A one-dimensional cluster ABCD with contact forces

The real line holds one particle A of mass 4, one particle B of mass 1, one particle C of mass 1 and one particle D of mass 1. H = Σpᵢ²/2mᵢ + Σgᵢⱼδ(xᵢ − xⱼ) over six pairs (ħ = 1), where g(AB) = −2, g(AC) = −1, g(AD) = −1, g(BC) = −4, g(BD) = −3 and g(CD) = −2. Is ABCD stable, and where is the bottom E of its spectrum?

Decimal bounds, including those on the margin of stability, are rounded outwards (lower ones down, upper ones up). Percentages come from the printed bounds.

A pair of reduced mass μ has the cusp exp(−κ|x|), with κ = −μg: κ(AB) = 2 × 4/5 = 8/5, κ(AC) = 1 × 4/5 = 4/5, κ(AD) = 1 × 4/5 = 4/5, κ(BC) = 4 × 1/2 = 2, κ(BD) = 3 × 1/2 = 3/2 and κ(CD) = 2 × 1/2 = 1. So AB is bound at −½ × 8/5 × 2 = −8/5, AC is bound at −½ × 4/5 × 1 = −2/5, AD is bound at −½ × 4/5 × 1 = −2/5, BC is bound at −½ × 2 × 4 = −4, BD is bound at −½ × 3/2 × 3 = −9/4 and CD is bound at −½ × 1 × 2 = −1.

Hall–Post: the internal kinetic energy is the sum of the pairs' relative ones with weights (mᵢ + mⱼ)/7, and each weight divides that pair's energy. That gives E ≥ −(8/5)/(5/7) − (2/5)/(5/7) − (2/5)/(5/7) − 4/(2/7) − (9/4)/(2/7) − 1/(2/7) = −5747/200 = −28.7350.

Barta: E is at least the least Hψ/ψ of any positive ψ. The product ψ of the six cusps cancels every δ, and decays in each gap at the rate a = Σκ of the pairs spanning it. With vᵢ = −∂ᵢ ln ψ/mᵢ, the twelve orderings up to reflection have
ordering | a | v | Hψ/ψ = −Σ½mv² | probability
ABCD | 16/5, 51/10, 33/10 | −4/5, −19/10, 9/5, 33/10 | −203/20 | 0.1109
ABDC | 16/5, 51/10, 19/5 | −4/5, −19/10, 13/10, 19/5 | −223/20 | 0.0964
ACBD | 16/5, 27/5, 33/10 | −4/5, −11/5, 21/10, 33/10 | −227/20 | 0.1048
ACDB | 16/5, 27/5, 51/10 | −4/5, −11/5, 3/10, 51/10 | −67/4 | 0.0678
ADBC | 16/5, 49/10, 19/5 | −4/5, −17/10, 11/10, 19/5 | −211/20 | 0.1003
ADCB | 16/5, 49/10, 51/10 | −4/5, −17/10, −1/5, 51/10 | −63/4 | 0.0747
BACD | 51/10, 51/10, 33/10 | −51/10, 0, 9/5, 33/10 | −2007/100 | 0.0696
BADC | 51/10, 51/10, 19/5 | −51/10, 0, 13/10, 19/5 | −2107/100 | 0.0605
BCAD | 51/10, 49/10, 33/10 | −51/10, 1/5, 2/5, 33/10 | −1879/100 | 0.0725
BDAC | 51/10, 27/5, 19/5 | −51/10, −3/10, 2/5, 19/5 | −2059/100 | 0.0571
CABD | 19/5, 27/5, 33/10 | −19/5, −2/5, 21/10, 33/10 | −1519/100 | 0.0882
CBAD | 19/5, 49/10, 33/10 | −19/5, −11/10, 2/5, 33/10 | −1359/100 | 0.0972
The least value, in BADC, proves E ≥ −2107/100 = −21.0700. The probabilities go as 1/Πa, and averaging with their unrounded values gives E ≤ −14.6302.

The v need not be a gradient. Squaring ∂ᵢ + mᵢvᵢ proves E ≥ −max Σ½mv² whenever the separation speeds of two neighbours, before and after their exchange, add up to at least −2g: 4 for AB, 2 for AC, 2 for AD, 8 for BC, 6 for BD and 4 for CD. The optimum rounds to this, with v reversed and negated in mirror images.
ordering | v | Σ½mv²
ABCD | −1.28, −1.35, 2.45, 3.99 | 15.14935
ABDC | −1.25, −1.23, 1.9, 4.36 | 15.19125
ACBD | −1.08, −1.97, 2.23, 4.09 | 15.12375
ACDB | −0.97, −1.65, 0.69, 4.83 | 15.14555
ADBC | −1.08, −1.6, 1.27, 4.62 | 15.09145
ADCB | −0.98, −1.36, 0.3, 4.95 | 15.14185
BACD | −4.2, −0.13, 1.52, 3.19 | 15.09705
BADC | −4.11, −0.13, 1.14, 3.47 | 15.1501
BCAD | −4.64, 0.09, 0.44, 2.82 | 15.13225
BDAC | −4.45, −0.31, 0.42, 3.1 | 15.1071
CABD | −3.43, −0.54, 1.87, 3.73 | 15.17055
CBAD | −4.3, −1.03, 0.56, 3.08 | 15.14585
In CBAD, for instance, CB has 3.27 + 4.73 = 8 with BCAD, BA has 1.59 + 2.41 = 4 with CABD and AD has 2.52 − 0.52 = 2 with CBDA. Hence E ≥ −15.19125.

For an upper bound, let the rate in a gap depend freely on the two groups that it separates: a = 4 for A–BCD, 4.7 for B–ACD, 3.9 for C–ABD, 3.5 for D–ABC, 5.4 for AB–CD, 5.5 for AC–BD and 5.1 for AD–BC.
ordering | probability, rounded to sum to 1 | v | Σ½mv² | contacts Σga
ABCD | 0.0934 | −1, −1.4, 1.9, 3.5 | 10.91 | −8 − 21.6 − 7 = −36.6
ABDC | 0.0838 | −1, −1.4, 1.5, 3.9 | 11.71 | −8 − 16.2 − 7.8 = −32
ACBD | 0.0917 | −1, −1.5, 2, 3.5 | 11.25 | −4 − 22 − 10.5 = −36.5
ACDB | 0.0683 | −1, −1.5, 0.8, 4.7 | 14.49 | −4 − 11 − 14.1 = −29.1
ADBC | 0.0887 | −1, −1.1, 1.2, 3.9 | 10.93 | −4 − 15.3 − 15.6 = −34.9
ADCB | 0.0736 | −1, −1.1, 0.4, 4.7 | 13.73 | −4 − 10.2 − 18.8 = −33
BACD | 0.0795 | −4.7, −0.175, 1.9, 3.5 | 19.04 | −9.4 − 5.4 − 7 = −21.8
BADC | 0.0713 | −4.7, −0.175, 1.5, 3.9 | 19.84 | −9.4 − 5.4 − 7.8 = −22.6
BCAD | 0.0842 | −4.7, −0.4, 0.4, 3.5 | 17.57 | −18.8 − 5.1 − 3.5 = −27.4
BDAC | 0.0700 | −4.7, −0.8, 0.4, 3.9 | 19.29 | −14.1 − 5.5 − 3.9 = −23.5
CABD | 0.0941 | −3.9, −0.4, 2, 3.5 | 16.05 | −3.9 − 11 − 10.5 = −25.4
CBAD | 0.1014 | −3.9, −1.2, 0.4, 3.5 | 14.77 | −15.6 − 10.2 − 3.5 = −29.3
The unrounded entries give E ≤ −14.8502, and sums of 3, 8 and 24 such functions give −14.8799, −14.9442 and −14.9725 (1.2 s).

Against E ≤ −14.9725, relative gaps are 92% for Hall–Post, 41% for Barta and 1.1% for the unrounded v, whose bound is −15.1370 (30 ms). Uncertified, the optimum's multipliers (and the trial state) give probability 0.104 (0.104) to CBAD, 0.100 (0.098) to CABD and 0.097 (0.089) to BCAD, the trial state's three likeliest orderings, while ⟨δ⟩ is 2.60 (2.49) for AB, 2.08 (2.11) for AC, 1.98 (2.01) for AD, 2.58 (2.54) for BC, 2.26 (2.22) for BD and 1.94 (1.96) for CD.

The same bound on the fragments gives thresholds of at least −9.2982 for A + BCD, at least −7.5656 for D + ABC, at least −5.5324 for C + ABD, −22/5 for AD + BC, −53/20 for AC + BD, −13/5 for AB + CD and at least −2.4020 for B + ACD. So ABCD is stable, by at least 5.6743, or about 38% of |E|.